A Delsarte–Yudin test of the shortest vectors of the Leech lattice as a ground state of 1/r³ on S²³

N = 196560 classical particles lie on the unit sphere in ℝ²⁴, and r is the chord between two. The energy E sums 1/r³ over all 19317818520 pairs, and E₀ is its minimum. The candidate is the 196560 shortest vectors of the Leech lattice, normalized, which are known to form a spherical 5-design.

Bounds are rounded outwards (lower ones down, upper ones up).

The lattice is integral with minimal norm 4, so the inner products are ±1, ±1/2 (a each), ±1/4 (b each) and 0. The design property gives 2 + a/2 + b/8 = 8190 and 2 + a/8 + b/128 = 945, so a = 4600 and b = 47104.

With t = x·y = 1 − r²/2, a pair has f(t) = 1/(2 − 2t)^(3/2). The zonal polynomials of S²³ are P₁ = t, P₂ = (24t² − 1)/23, P₃ = (26t³ − 3t)/23, P₄ = (728t⁴ − 156t² + 3)/575, P₅ = (168t⁵ − 56t³ + 3t)/115, P₆ = (1792t⁶ − 840t⁴ + 84t² − 1)/1035, P₇ = (2176t⁷ − 1344t⁵ + 210t³ − 7t)/1035, … Decimals are calculated from unrounded values, and then rounded.
t | partners n | f | P₂ | P₃ | P₄ | P₅
−1 | 1 | 0.125 | 1 | −1 | 1 | −1
−1/2 | 4600 | 0.19245008973 | 5/23 | −7/92 | 19/1150 | 1/460
−1/4 | 47104 | 0.25298221281 | 1/46 | 11/736 | −5/736 | −1/2944
0 | 93150 | 0.35355339059 | −1/23 | 0 | 3/575 | 0
1/4 | 47104 | 0.54433105395 | 1/46 | −11/736 | −5/736 | 1/2944
1/2 | 4600 | 1 | 5/23 | 7/92 | 19/1150 | −1/460
So E/N = ½ Σ n f = 37987.768932. The candidate's structure factors S_k = 1 + Σ n P_k are S₁ = 0, S₂ = 0, S₃ = 0, S₄ = 0, S₅ = 0, S₆ = 0, S₇ = 0, S₈ = 0, S₉ = 0, S₁₀ = 0, S₁₁ = 0, S₁₂ = 17955/3596, so it's an 11-design. Any configuration's S_k are sums of squares, and for h = Σ c_k P_k,
2E/N = 196560c₀ − h(1) + Σ n (f − h) + Σ_(k≥1) c_k S_k.
A bound needs h ≤ f and c₁, c₂, … ≥ 0.

Equality needs h to touch f at each of the candidate's values of t, tangentially except at −1. That takes degree 10, which the design's strength covers. The divided differences of f at −1, −1/2, −1/2, −1/4, −1/4, 0, 0, 1/4, 1/4, 1/2, 1/2 start, order by order, with 0.125, 0.13490017946, 0.11509982054, 0.11148505317, 0.10248415177, 0.11691379746, 0.12981815542, 0.19352074347, 0.2827873355, 0.63194478839, 1.3847741182.
Newton's products expand as
t + 1 = 1 + P₁
(t + 1)(t + 1/2) = 13/24 + (3/2) P₁ + (23/24) P₂
(t + 1)(t + 1/2)² = 1/3 + (71/52) P₁ + (23/12) P₂ + (23/26) P₃
(t + 1)(t + 1/2)²(t + 1/4) = 175/1248 + (171/208) P₁ + (1265/672) P₂ + (207/104) P₃ + (575/728) P₄
(t + 1)(t + 1/2)²(t + 1/4)² = 173/2496 + (2857/5824) P₁ + (989/672) P₂ + (2921/1248) P₃ + (2875/1456) P₄ + (115/168) P₅
(t + 1)(t + 1/2)²(t + 1/4)²t = 2857/139776 + (1063/5824) P₁ + (7751/10752) P₂ + (253/156) P₃ + (51175/23296) P₄ + (575/336) P₅ + (1035/1792) P₆
(t + 1)(t + 1/2)²(t + 1/4)²t² = 1063/139776 + (17/224) P₁ + (3749/10752) P₂ + (23/24) P₃ + (79925/46592) P₄ + (91655/45696) P₅ + (5175/3584) P₆ + (1035/2176) P₇
(t + 1)(t + 1/2)²(t + 1/4)²t²(t − 1/4) = 235/186368 + (45/2912) P₁ + (1265/14336) P₂ + (1035/3328) P₃ + (4690275/6336512) P₄ + (75555/60928) P₅ + (40825/28672) P₆ + (9315/8704) P₇ + (3335/8704) P₈
(t + 1)(t + 1/2)²(t + 1/4)²t²(t − 1/4)² = 35/106496 + (15/3584) P₁ + (1495/57344) P₂ + (3565/34816) P₃ + (453675/1584128) P₄ + (142025/243712) P₅ + (115/128) P₆ + (326025/330752) P₇ + (3335/4352) P₈ + (50025/165376) P₉
(t + 1)(t + 1/2)²(t + 1/4)²t²(t − 1/4)²(t − 1/2) = 15/1490944 + (45/186368) P₁ + (3795/1949696) P₂ + (10005/905216) P₃ + 0.039286450101 P₄ + (56235/487424) P₅ + (2040905/8716288) P₆ + (270135/661504) P₇ + (16675/34816) P₈ + (150075/330752) P₉ + (310155/1323008) P₁₀
So h = 0.38658516862 + 0.64710703624 P₁ + 0.89415392185 P₂ + 1.1402018811 P₃ + 1.3736503045 P₄ + 1.5690552693 P₅ + 1.6490626308 P₆ + 1.583091544 P₇ + 1.255853011 P₈ + 0.81948424155 P₉ + 0.3246349354 P₁₀. The slack f − h = (t + 1)(t + 1/2)²(t + 1/4)²t²(t − 1/4)²(t − 1/2)² f⁽¹¹⁾(ξ)/39916800 is nonnegative, like every derivative of f.

Hence E₀/N ≥ (196560c₀ − h(1))/2 ≈ (196560 × 0.38658516862 − 11.642879944)/2. Both slack sums vanish exactly on the candidate, so it is a ground state, and 37987.76893 ≤ E₀/N ≤ 37987.76894. Newton's products have no negative coefficient on P₁, P₂, …, so the proof works for every f with nonnegative derivatives: the candidate is universally optimal in Cohn and Kumar's sense.

Lower degrees give 34746 (degree 1, contacts at −5×10⁻⁶), 36047 (degree 2, contacts at −1, 0.042), 37616 (degree 3, contacts at −0.204, 0.204), 37767 (degree 4, contacts at −1, −0.161, 0.238), 37935 (degree 5, contacts at −0.34, −0.0005, 0.339), 37957 (degree 6), 37980.8 (degree 7), 37984.3 (degree 8) and 37987.48 (degree 9).